Four pairs in 8 random-matrix levels, with constant pairing

A grain has 8 twofold levels at ε₁, …, ε₈ = 0, 1, 2, 3.2, 4.1, 5.4, 6.6, 7. With b_i† creating a pair in level i and n_i = b_i†b_i = 0 or 1, H = Σ 2ε_i n_i − Σ G_ij b_i†b_j, where G_ij = 0.5 for all i and j. Bound the lowest energy E of 8 electrons that are all paired (70 states).

Bounds are rounded outwards (lower ones down, upper ones up). Gaps come from the printed numbers.

The best single filling of four levels gives E ≤ 12.4 − 2 = 10.4. Second-order perturbation theory lowers that by 0.5²/1.8 + 0.5²/4.2 + 0.5²/4.4 + 0.5²/6.2 + … (16 terms) ≈ 0.616, to 9.784, which the bounds below show to be over E. ⟨H⟩ is linear in the positive matrix P_ij = ⟨b_i†b_j⟩ of trace 4, and a single pair's energies are ≥ −1.00, 1.41, 3.51, 5.91, …, so E ≥ 4·(−1.00) = −4.00. Yang's cap of 4·5/8 = 5/2 on P's eigenvalues gives E ≥ (5/2)·(−1.00) + (3/2)·1.41 ≥ −0.39.

Projected BCS gives E ≤ 9.381 and diagonalization gives E ≤ 9.353, a gain of 1.047 on the single filling, and gaps are shares of that. Minimizing ⟨H⟩ under more and more conditions that every state obeys (⪰ 0 marks a Gram matrix) gives lower bounds:
(1) P ⪰ 0, ⟨n_i⟩ ≤ 1 and Σ⟨n_i⟩ = 4 (36 moments, 20 ms): E ≥ 1.477, gap 752%. This optimum has |P(1,2)| = 1.00, above √((1 − ⟨n₁⟩)(1 − ⟨n₂⟩)) = √((1 − 1.00)(1 − 1.00)), which (2) forbids.
(2) Holes, ⟨b_i b_j†⟩ ⪰ 0 (36 moments, 20 ms): E ≥ 9.139, gap 20%.
(3) Positive density matrices for all 28 sets of two levels (64 moments, 80 ms): E ≥ 9.139, no gain to these digits.
(4) ⟨n_i n_j⟩ ⪰ 0 and Σ_j ⟨n_i n_j⟩ = 4⟨n_i⟩ (64 moments, 80 ms): E ≥ 9.303, gap 4.8%.
(5) The 16 matrices ⟨m b_i†b_j + (1 − m) b_j b_i†⟩ ⪰ 0, with m = n_k or 1 − n_k and i, j ≠ k (64 moments, 0.1 s): E ≥ 9.303, no gain to these digits.
(6) Both halves of (5) separately, with Σ_(k≠i,j) ⟨n_k b_i†b_j⟩ = 3 P_ij for i ≠ j (232 moments, 0.2 s): E ≥ 9.316, gap 3.5%.
At (5), dropping (2) gives 9.257, (3) gives 9.139 and (4) gives 9.238.

Some of the moments at some of these optima (uncertified), beside the trial states':
optimum | (1) | (2) | (4) | (6) | projected BCS | diagonalization
⟨n₁⟩ | 1.00 | 0.96 | 0.97 | 0.97 | 0.98 | 0.98
⟨n₂⟩ | 1.00 | 0.94 | 0.96 | 0.96 | 0.96 | 0.96
⟨n₃⟩ | 1.00 | 0.88 | 0.93 | 0.93 | 0.93 | 0.93
⟨n₄⟩ | 0.55 | 0.72 | 0.80 | 0.80 | 0.82 | 0.81
⟨n₅⟩ | 0.23 | 0.28 | 0.20 | 0.20 | 0.18 | 0.19
⟨n₆⟩ | 0.10 | 0.12 | 0.07 | 0.07 | 0.06 | 0.06
⟨n₇⟩ | 0.06 | 0.06 | 0.03 | 0.03 | 0.03 | 0.03
⟨n₈⟩ | 0.05 | 0.04 | 0.03 | 0.03 | 0.03 | 0.03
P(4,1) | 0.74 | 0.10 | 0.06 | 0.06 | 0.06 | 0.06
P(4,3) | 0.74 | 0.18 | 0.10 | 0.10 | 0.10 | 0.10
P(4,5) | 0.36 | 0.41 | 0.35 | 0.33 | 0.29 | 0.31
P(4,6) | 0.24 | 0.25 | 0.17 | 0.18 | 0.18 | 0.17
P(4,8) | 0.17 | 0.15 | 0.10 | 0.11 | 0.12 | 0.11
P's top eigenvalue | 4.00 | 1.61 | 1.36 | 1.36 | 1.33 | 1.34

In all, E is 9.316 to 9.353, with the lower bound from step (6), whose own certificate isn't printed. Other sectors are bounded by separate runs of step (6) and of the trial states. A single electron added to level 5 blocks it and brings ε = 4.1, for an energy of 14.011 to 14.017, while 4 pairs have 9.316 to 9.353 and 5 have 17.186 to 17.209. The first minus the mean of the other two, an odd–even difference, is 0.730 to 0.766, so an unpaired electron in this level costs energy.